Two-electron density-matrix bounds for formyl chloride (CHOCl) with C–H at 1.9 Å, (8e, 8o)

The model geometry is planar Cs, with these bond lengths in Å: C–Cl 1.77; C–O 1.18; C–H 1.11. Angles: O–C–Cl 124°, H–C–Cl 110°. From there C–H is set to 1.9 Å, the pieces moving rigidly. H is the Coulomb Hamiltonian of 8 electrons in the 8 natural orbitals of a ¹A′ CASSCF/cc-pVDZ solution, with 12 inner orbitals (10 a′, 2 a″) kept full. This finite model is defined by its integrals in double precision, and its lower bounds say nothing about the continuum.

Orbitals (Cs labels; main atomic weights):
1 (a′): σ(C–O); O 2p 61%, C 2s 23%
2 (a′): σ(C–Cl); Cl 3p 52%, C 2p 29%
3 (a″): π(C–O); O 2p 65%, C 2p 34%
4 (a′): σ(C–H); H 1s 50%, C 2p 29%
5 (a′): σ*(C–H); H 1s 49%, C 2p 20%, C 2s 19%
6 (a″): π*(C–O); C 2p 61%, O 2p 34%
7 (a′): σ*(C–Cl); C 2p 39%, Cl 3p 29%
8 (a′): σ*(C–O); C 2p 39%, O 2p 20%, O 2s 14%, non-valence 12%

The determinant Φ with occupations |22220000⟩ lies at −572.6771 hartree. E is H's lowest singlet eigenvalue, in millihartree (mEh) from there, and −E will be called the correlation energy. How closely does each positivity condition bound E, and what does it forbid?

Energy bounds are rounded outwards (lower ones down, upper ones up). The gaps and percentages that follow come from the printed numbers, and are rounded down where marked ≥.

⟨H⟩ is linear in the one- and two-electron density matrices (the moments), so its minimum under conditions that every state obeys is a lower bound, here certified in interval arithmetic. The minimizing moments are called the optimum. With annihilators a, occupations n = a†a and their total N, ⟨B†B⟩ ≥ 0 for any linear combination B of monomials aa (D), a†a† (Q) or a†a (G). For aaa (T1) or a†aa (T2), the three-electron terms cancel in ⟨B†B + BB†⟩ ≥ 0. The moments are spin-invariant, and obey the sum rules ⟨X(N − 8)⟩ = ⟨XS_z⟩ = 0 for X = 1 or a†a. So the 8 electrons form 10 singlet and 18 triplet pairs, as do the 8 holes. The 616 distinct moments fill blocks of these sizes.
operators | A′ | A″
D, Q, spin 0 | 24 | 12
D, Q, spin 1 | 16 | 12
G, spin 0 | 40 | 24
G, spin 1 | 40 | 24
T1, spin 1/2 | 94 | 74
T1, spin 3/2 | 26 | 30
T2, spin 1/2 | 288 | 224
T2, spin 3/2 | 120 | 104

H couples Φ by V = 164 mEh to a function with occupations |22202000⟩ that lies Δ = 479 above it, so those two alone reach about Δ/2 − √(V² + Δ²/4) = −51. Full CI (924 ¹A′ functions) gives a state Ψ with the leading weights |22220000⟩ 0.865, |22202000⟩ 0.077, |22020200⟩ 0.021, |12120101⟩ 0.0063, |20220020⟩ 0.0052, |20221010⟩ 0.0022 and occupations 1.981, 1.972, 1.938, 1.830, 0.173, 0.063, 0.025, 0.019. Ψ proves E ≤ −149.539 and is numerically exact, so a lower bound's gap to that is its own slack. Among cheaper upper bounds, CISD (87 functions) gives −136.8, CISDT (299 functions) gives −138.1 and CISDTQ (625 functions) gives −149.10.

In the ladder, Pauli caps each spin orbital at one electron. An eigenvalue is the least value of a condition's mean square over B with coefficients of norm 1, and the last column has those below −10⁻⁵ of the next two conditions, at each optimum.
conditions | E ≥ | gap | gap over −E | seconds | eigenvalues
D | −4591 | 4441.461 | 2970% | 0.2 | Q −3.0, G −12
D+Pauli | −3397 | 3247.461 | 2172% | 0.1 | Q −1.0, G −6.0
DQ | −603 | 453.461 | 303% | 0.2 | G −1.5, T1 −0.23
DG | −170.3 | 20.761 | 14% | 0.3 | Q −0.048, T1 −0.046
DQG | −166.68 | 17.141 | 11% | 0.3 | T1 −0.011, T2 −0.017
DQG+T1 | −154.66 | 5.121 | 3.4% | 0.7 | T2 −0.0030
DQG+T2 | −150.090 | 0.551 | 0.37% | 4.7 | T1 −0.00004
DQG+T1+T2 | −150.088 | 0.549 | 0.37% | 5.3 | –

D alone lets orbital 2 [σ(C–Cl)] hold 3.88 electrons, and Pauli closes 27% of the D gap.

The D+Pauli optimum violates Q, for example on orbital 1 [σ(C–O)]. For B = a†₁↑a†₁↓, B†B = (1−n₁↑)(1−n₁↓) = 1 − n₁↑ − n₁↓ + n₁↑n₁↓ has the mean 0.004 in Ψ, but −0.936 in that optimum. In all, Q closes 86% of the D+Pauli gap. Imposing this inequality alone gives E ≥ −3234, or 5.8% of the gain from Q.

The DQ optimum violates G, for example on orbital 6 [π*(C–O)]. For B = a†₆↑a₆↓, B†B = (1−n₆↑)n₆↓ = n₆↓ − n₆↑n₆↓ has the mean 0.007 in Ψ, but −0.032 in that optimum. In all, G closes 96% of the DQ gap. Imposing this inequality alone gains next to nothing.

The DG optimum violates Q, for example on orbitals 3 [π(C–O)], 4 [σ(C–H)] and 5 [σ*(C–H)]. Take B₁ = a†₅↑a†₅↓, B₂ = a†₄↑a†₄↓ and B₃ = a†₃↑a†₃↓.
rounded mean of | Ψ | DG
B₁†B₁ = (1−n₅↑)(1−n₅↓) = 1 − n₅↑ − n₅↓ + n₅↑n₅↓ | 0.909 | 0.907
B₂†B₂ = (1−n₄↑)(1−n₄↓) = 1 − n₄↑ − n₄↓ + n₄↑n₄↓ | 0.082 | 0.087
B₃†B₃ = (1−n₃↑)(1−n₃↓) = 1 − n₃↑ − n₃↓ + n₃↑n₃↓ | 0.024 | 0.028
B₁†B₂ = a₅↓a₅↑a†₄↑a†₄↓ = a†₄↑a†₄↓a₅↓a₅↑ | −0.271 | −0.277
B₁†B₃ = a₅↓a₅↑a†₃↑a†₃↓ = a†₃↑a†₃↓a₅↓a₅↑ | −0.004 | −0.022
B₂†B₃ = a₄↓a₄↑a†₃↑a†₃↓ = a†₃↑a†₃↓a₄↓a₄↑ | 0.002 | −0.024
For B = B₁ + 3B₂ + 2B₃, the last column gives ⟨B†B⟩ = 0.907 + 9×0.087 + 4×0.028 − 6×0.277 − 4×0.022 − 12×0.024 = −0.236, against 0.125 in Ψ. In all, Q closes 17% of the DG gap. Imposing this 3×3 block alone gains next to nothing. All of Q on these 3 orbitals gains next to nothing.

The DQG optimum violates T1, for example on orbitals 3 [π(C–O)], 4 [σ(C–H)], 5 [σ*(C–H)] and 6 [π*(C–O)]. Take B₁ = a₅↑a₃↓a₃↑ and B₂ = a₆↑a₄↓a₃↑ (braces are anticommutators).
rounded mean of | Ψ | DQG
{B₁†, B₁} = n₃↑n₃↓n₅↑ + (1−n₃↑)(1−n₃↓)(1−n₅↑) = 1 − n₃↑ − n₃↓ − n₅↑ + n₃↑n₃↓ + n₃↑n₅↑ + n₃↓n₅↑ | 0.103 | 0.100
{B₂†, B₂} = n₃↑n₄↓n₆↑ + (1−n₃↑)(1−n₄↓)(1−n₆↑) | 0.003 | 0.001
{B₁†, B₂} = [n₃↑ + (1−n₃↑)]a†₃↓a†₅↑a₆↑a₄↓ = a†₃↓a†₅↑a₆↑a₄↓ | −0.010 | −0.022
In the last column the cross term's size exceeds the Cauchy–Schwarz limit √(0.100×0.001) = 0.010. For B = B₁ + 4B₂, ⟨B†B + BB†⟩ = 0.100 + 16×0.001 − 8×0.022 = −0.060, against 0.071 in Ψ. In all, T1 closes 70% of the DQG gap. Imposing this 2×2 block alone gives E ≥ −166.59, or 0.7% of the gain from T1. All of T1 on these 4 orbitals gives E ≥ −166.30, or 3.2% of that gain.

The DQG optimum violates T2, for example on orbitals 3 [π(C–O)], 4 [σ(C–H)], 5 [σ*(C–H)] and 6 [π*(C–O)]. Take B₁ = a†₅↓a₆↑a₄↑ and B₂ = a†₆↓a₆↑a₃↑.
rounded mean of | Ψ | DQG
{B₁†, B₁} = n₄↑(1−n₅↓)n₆↑ + (1−n₄↑)n₅↓(1−n₆↑) = n₅↓ − n₄↑n₅↓ + n₄↑n₆↑ − n₅↓n₆↑ | 0.107 | 0.104
{B₂†, B₂} = n₃↑n₆↑(1−n₆↓) + (1−n₃↑)(1−n₆↑)n₆↓ | 0.003 | 0.001
{B₁†, B₂} = −[n₆↑ + (1−n₆↑)]a†₄↑a†₆↓a₅↓a₃↑ = −a†₄↑a†₆↓a₅↓a₃↑ | 0.010 | 0.022
In the last column the cross term's size exceeds the Cauchy–Schwarz limit √(0.104×0.001) = 0.010. For B = B₁ − 4B₂, ⟨B†B + BB†⟩ = 0.104 + 16×0.001 − 8×0.022 = −0.056, against 0.075 in Ψ. In all, T2 closes 97% of the DQG gap. Imposing this 2×2 block alone gives E ≥ −166.43, or 1.5% of the gain from T2. All of T2 on these 4 orbitals gives E ≥ −166.28, or 2.4% of that gain.

T2 closes 89% of the DQG+T1 gap. Its eigenvalue −0.0030 at that optimum belongs to B = 0.57 n₆↑a₃↑ + 0.36 n₆↓a₃↑ − 0.23 n₃↓a₃↑ + 0.21 n₈↓a₃↑ + 0.21 a†₆↓a₆↑a₃↓ + …

The optima's moments, here and above, are uncertified. In this selection, n with no arrow counts both spins, and S is an orbital's spin.
rounded mean of | Ψ | DQG+T1+T2 | DQG+T1 | DQG | DQ
n₁ | 1.981 | 1.980 | 1.979 | 1.976 | 1.813
n₂ | 1.972 | 1.972 | 1.970 | 1.966 | 1.808
n₃ | 1.938 | 1.937 | 1.933 | 1.926 | 1.807
n₄ | 1.830 | 1.829 | 1.824 | 1.822 | 1.715
n₅ | 0.173 | 0.174 | 0.180 | 0.182 | 0.286
n₆ | 0.063 | 0.064 | 0.067 | 0.074 | 0.193
n₇ | 0.025 | 0.026 | 0.028 | 0.032 | 0.193
n₈ | 0.019 | 0.019 | 0.020 | 0.022 | 0.185
a†₅↑a†₅↓a₄↓a₄↑ | −0.271 | −0.271 | −0.274 | −0.277 | −0.250
a†₆↑a†₆↓a₃↓a₃↑ | −0.149 | −0.149 | −0.152 | −0.157 | −0.341
a†₇↑a†₇↓a₂↓a₂↑ | −0.077 | −0.077 | −0.078 | −0.086 | −0.139
S₃·S₆ | −0.007 | −0.007 | −0.007 | −0.005 | −0.004
S₁·S₈ | −0.004 | −0.004 | −0.004 | −0.004 | −0.003

So −150.088 ≤ E ≤ −149.539. CISD provably holds at least 136.8/166.68 ≥ 82.0% of the correlation energy by DQG, and 136.8/150.088 ≥ 91.1% by DQG+T1+T2.